Lowest level of a polyomino of 17 squares with free and repulsive walls

· A B C D
E F G H ·
I J K L ·
M N O · ·
P Q · · ·

In the union of these 17 unit squares, a particle has the energy ∫|∇ψ|² + ∮αψ², so that ∂ψ/∂n + αψ = 0 on the boundary. Here α = 1 along the left of EIMP and the right of D; and α = 0 (free, or Neumann) on every other wall. Bound the lowest eigenvalue λ, in the continuum. How does λ respond to a change of one wall?

Bounds are rounded outwards (lower ones down, upper ones up). Gaps come from the printed bounds.

A constant ψ gives λ ≤ (1×5)/17 = 5/17. Along a straight run of squares, the energy per unit probability is at least the lowest level of an interval with the same length and end coefficients.

direction | runs | length | α at the ends | level ≥
along x | ABCD, EFGH, IJKL | 4 | 0, 1 | 0.0999
along x | MNO | 3 | 0, 1 | 0.1579
along x | PQ | 2 | 0, 1 | 0.2899
along y | AFJNQ | 5 | 0, 0 | 0
along y | BGKO, EIMP | 4 | 0, 0 | 0
along y | CHL | 3 | 0, 0 | 0
along y | D | 1 | 0, 0 | 0

No square's two runs are cheaper than A's, so slicing gives λ ≥ 0.0999.

From above, try a piecewise bilinear ψ with these corner values:

 · 19 19 18 15  8
 7 15 18 19 16  8
 7 13 17 19 20  ·
 6 12 16 18 20  ·
 6 11 15 17  ·  ·
 6 11 12  ·  ·  ·

Summed over A to Q, ∫|∇ψ|² = (60 + 4 + 60 + 340 + 304 + 88 + 16 + 46 + 222 + 102 + 30 + 16 + 184 + 102 + 30 + 150 + 60)/6 = 907/3 and ∫ψ² = (11370 + 12322 + 10434 + 5140 + 4120 + 8974 + 11998 + 12340 + 3360 + 7620 + 11040 + 13348 + 2848 + 6612 + 9816 + 2676 + 5430)/36 = 34862/9. The integral of ψ² is 682/3 where α = 1. So λ ≤ 4767/34862 ≤ 0.1368.

Hersch's method gives each shared edge its own number p, and adds p∫ψ² over that edge to the energy on one side and −p∫ψ² on the other, which changes nothing in total. Each square then separates into intervals with these Robin coefficients at their ends (α at walls), and λ is at least the lowest square's level. The table gives each interval's two coefficients and its ground state, with rounded constants and coordinates measured within the square, and adds up the exact levels, each rounded down.

square | x ends: ground state | y ends: ground state | level ≥
A | (0, −0.05): cosh(0.225x) | (0.192, 0): cos(0.425(1−y)) | −0.0509 + 0.1803 = 0.1294
B | (0.05, 0.068): cos(0.342x − 0.15) | (0.013, 0): cos(0.114(1−y)) | 0.1167 + 0.0129 = 0.1296
C | (−0.068, 0.423): cos(0.540x + 0.13) | (−0.154, 0): cosh(0.403(1−y)) | 0.2911 − 0.1623 = 0.1288
D | (−0.423, 1): sin(0.359(1−x) + 0.34) | (0, 0): 1 | 0.1289
E | (1, −0.478): sin(0.194x + 0.19) | (0.095, 0): cos(0.303(1−y)) | 0.0374 + 0.0920 = 0.1294
F | (0.478, −0.123): cos(0.514x − 0.75) | (0.077, −0.192): cosh(0.367y + 0.21) | 0.2643 − 0.1350 = 0.1293
G | (0.123, −0.007): cos(0.333x − 0.35) | (0.032, −0.013): cos(0.136y − 0.23) | 0.1108 + 0.0184 = 0.1292
H | (0.007, 0): cos(0.0836(1−x)) | (−0.023, 0.154): cos(0.349y + 0.066) | 0.0069 + 0.1220 = 0.1289
I | (1, −0.421): sin(0.364x + 0.35) | (0.102, −0.095): sinh(0.0518y + 0.56) | 0.1322 − 0.0027 = 0.1295
J | (0.421, −0.195): cos(0.366x − 0.86) | (0.079, −0.077): sinh(0.0639y + 1.1) | 0.1337 − 0.0041 = 0.1296
K | (0.195, −0.11): cos(0.249x − 0.67) | (0.105, −0.032): cos(0.261y − 0.38) | 0.0617 + 0.0679 = 0.1296
L | (0.11, 0): cos(0.326(1−x)) | (0, 0.023): cos(0.151y) | 0.1060 + 0.0228 = 0.1288
M | (1, −0.403): sin(0.402x + 0.38) | (0.078, −0.102): cosh(0.179y + 0.47) | 0.1615 − 0.0323 = 0.1292
N | (0.403, −0.259): sin(0.194x + 0.45) | (0.189, −0.079): cos(0.303y − 0.56) | 0.0378 + 0.0916 = 0.1294
O | (0.259, 0): cos(0.488(1−x)) | (0, −0.105): cosh(0.330y) | 0.2381 − 0.1088 = 0.1293
P | (1, −0.373): sin(0.458x + 0.43) | (0, −0.078): cosh(0.283y) | 0.2095 − 0.0801 = 0.1294
Q | (0.373, 0): cos(0.575(1−x)) | (0, −0.189): cosh(0.449y) | 0.3309 − 0.2016 = 0.1293

Hence λ ≥ 0.1288, set by C and L. Subdividing tightens this. Each row below uses the optimal p on its grid for the lower bound, and Rayleigh–Ritz with piecewise biquadratic functions for the upper one. Graded parts grow as 1:3:5:… from both ends.

parts per side | numbers p | functions | lower | upper | gap/upper | time
1 | 24 | 89 | 0.1293 | 0.1323 | 2.3% | 10 ms
2 equal | 116 | 313 | 0.1308 | 0.1320 | 0.91% | 20 ms
4 graded | 504 | 1169 | 0.13148 | 0.13183 | 0.27% | 40 ms
8 graded | 2096 | 4513 | 0.131709 | 0.131801 | 0.070% | 0.2 s
16 graded | 8544 | 17729 | 0.131771 | 0.131796 | 0.019% | 0.6 s

With a single wall changed, the same two methods give these enclosures of λ, for seven of the twelve walls.

wall | α | lower | upper
left of EIMP | 1 → 0 | 0.01999 | 0.02001
right of D | 1 → 0 | 0.08463 | 0.08467
top of ABCD | 0 → ∞ | 0.2971 | 0.2973
right of Q | 0 → ∞ | 0.1758 | 0.1780
right of HL | 0 → ∞ | 0.3016 | 0.3029
left of A | 0 → ∞ | 0.2225 | 0.2244
bottom of O | 0 → ∞ | 0.2042 | 0.2053